Free energy of the spin-½ transverse-field Ising antiferromagnet on the honeycomb lattice with third neighbours at T = 3

The infinite honeycomb lattice with third neighbours has sites A and B in each cell (x,y). The bonds are A–B, A–B(−1,0), A–B(0,−1), A–B(−1,−1), A–B(−1,1), A–B(1,−1) and their translates, where a bare letter means cell 0. Each site has Pauli matrices X, Y, Z, and H is the sum of XᵢXⱼ over bonds and −Zᵢ over sites. Bound f = −T ln tr e^(−H/T) per site.

Bounds are rounded outwards (lower ones down, upper ones up). Gaps and their scale Δ come from the printed numbers, and Δ is rounded up.

Cover the lattice with copies of a tile of N sites. The product of their Gibbs states gives Nf ≤ −T ln tr e^(−H_tile/T) + ⟨cut bonds⟩ (Gibbs–Bogoliubov). For a lower bound, put bonds related by H's symmetries in one class, and divide each coupling in the tile by the share of its class that the tiles keep. H is then the mean of that tiling's symmetric images, and as f is concave in H, Nf is at least the scaled tile's free energy.

The tile 1 = A, 2 = B has these levels.
even number of ↓: on ↑↑, ↓↓, [−2, 1; 1, 2] gives −√5, √5
odd number of ↓: on ↑↓, ↓↑, [0, 1; 1, 0] gives −1, 1
The trace is e^(0.74536) + e^(1/3) + e^(−1/3) + e^(−0.7454) ≈ 4.6939, and the cut bonds average zero, so f ≤ −2.3193. It lacks a class of bond, and so gives no lower bound.

The tile 1 = B(−1,0), 2 = A, 3 = B(−1,1), 4 = A(0,1), repeated by (1,0) and (0,2), has these levels.
even number of ↓: the characteristic polynomial has the factor E⁴ − 32E² + 128, and the levels are −5.226, −2.165, 0 (×4), 2.165, 5.226
odd number of ↓: −2 − 2√2, −2 (×2), 2 − 2√2, −2 + 2√2, 2 (×2), 2 + 2√2
With them unrounded, the trace is e^(1.74) + e^(1.61) + e^(0.72) + 2e^(2/3) + e^(0.28) + … ≈ 24.627, so f ≤ −2.4028. Scaling 1–2, 2–3, 1–4, 3–4 by 3 makes the trace e^(4.116) + e^(4.108) + e^(0.92) + 2e^(2/3) + e^(0.11) + … ≈ 136.0, so f ≥ −3.6845.

These are the bounds from the most compact tiles found, with times that leave out that search.
N | bonds kept | f ≥ | f ≤ | time
2 | 1 of 6 | – | −2.3193 | <0.01 s
4 | 4 of 12 | −3.6845 | −2.4028 | 0.01 s
6 | 9 of 18 | −3.5244 | −2.5158 | 0.02 s
10 | 17 of 30 | −3.4132 | −2.5594 | 0.5 s

Now order the sites by y, then x, then letter. Give each a shield, a few earlier sites, and let h be its bonds to earlier sites plus its field. By strong subadditivity, f is at least the mean over sites of ⟨h⟩ − T[S(site and shield) − S(shield)]. Each term alone is at least −T ln λmax(R), where R is e^(−h/T) traced over the site.
A has the earlier neighbours B(−1,0), B(1,−1), B(0,−1), B(−1,−1), and R has eigenvalues 2.112 (×6), 2.582 (×8), 4.206 (×2).
B has the earlier neighbours A, A(1,−1), and R has eigenvalues 2.112 (×2), 2.582 (×2). Its shield then grows by B(−1,0), B(2,−1).
So −(3/2) ln(4.206 × 2.582) gives f ≥ −3.58. The Markov entropy decomposition instead minimizes that mean over density matrices that agree wherever their images under H's symmetries overlap, with shields grown to k sites. Its gap to the best tiling's f ≤ −2.5594 is given relative to Δ = 1.18, the most that the best lower bound lets f lie below −T ln 2.
k | unknown averages | f ≥ | gap/Δ | time
2 | 216 | −3.4627 | 77% | 0.7 s
3 | 254 | −3.2549 | 59% | 0.5 s
4 | 447 | −3.2545 | 59% | 1 s

These are some uncertified averages in the density matrices that attain those bounds, with a dash where none of them holds the sites.
average | k = 2 | k = 3 | k = 4
⟨XX⟩ on A, B | −0.738 | −0.740 | −0.740
⟨XX⟩ on A, B(−1,−1) | −0.738 | −0.785 | −0.786
⟨Z⟩ on A | 0.164 | 0.182 | 0.181
⟨XX⟩ on B(−1,0), B(1,−1) | 0.973 | 0.792 | 0.782
⟨XX⟩ on B(−1,0), B(0,−1) | 0.973 | 0.775 | 0.775
⟨XX⟩ on B(1,−1), B(−1,−1) | 0.973 | 0.957 | 0.965
⟨XX⟩ on A(1,−1), B(−1,0) | – | −0.939 | −0.938

With translations as the only lattice symmetry, k = 3 gives −3.3751. For comparison, the high-temperature series −T ln 2 − 2T⁻¹ − (19/6)T⁻³ is no bound. It is set beside the bounds on f here.
T | k = 3 ≥ | tiles ≤ | series
12 | −8.545 | −8.430 | −8.486
6 | −4.671 | −4.388 | −4.507
3 | −3.255 | −2.559 | −2.863
3/2 | −3.086 | −1.993 | −3.311
3/4 | −3.084 | −1.906 | −10.693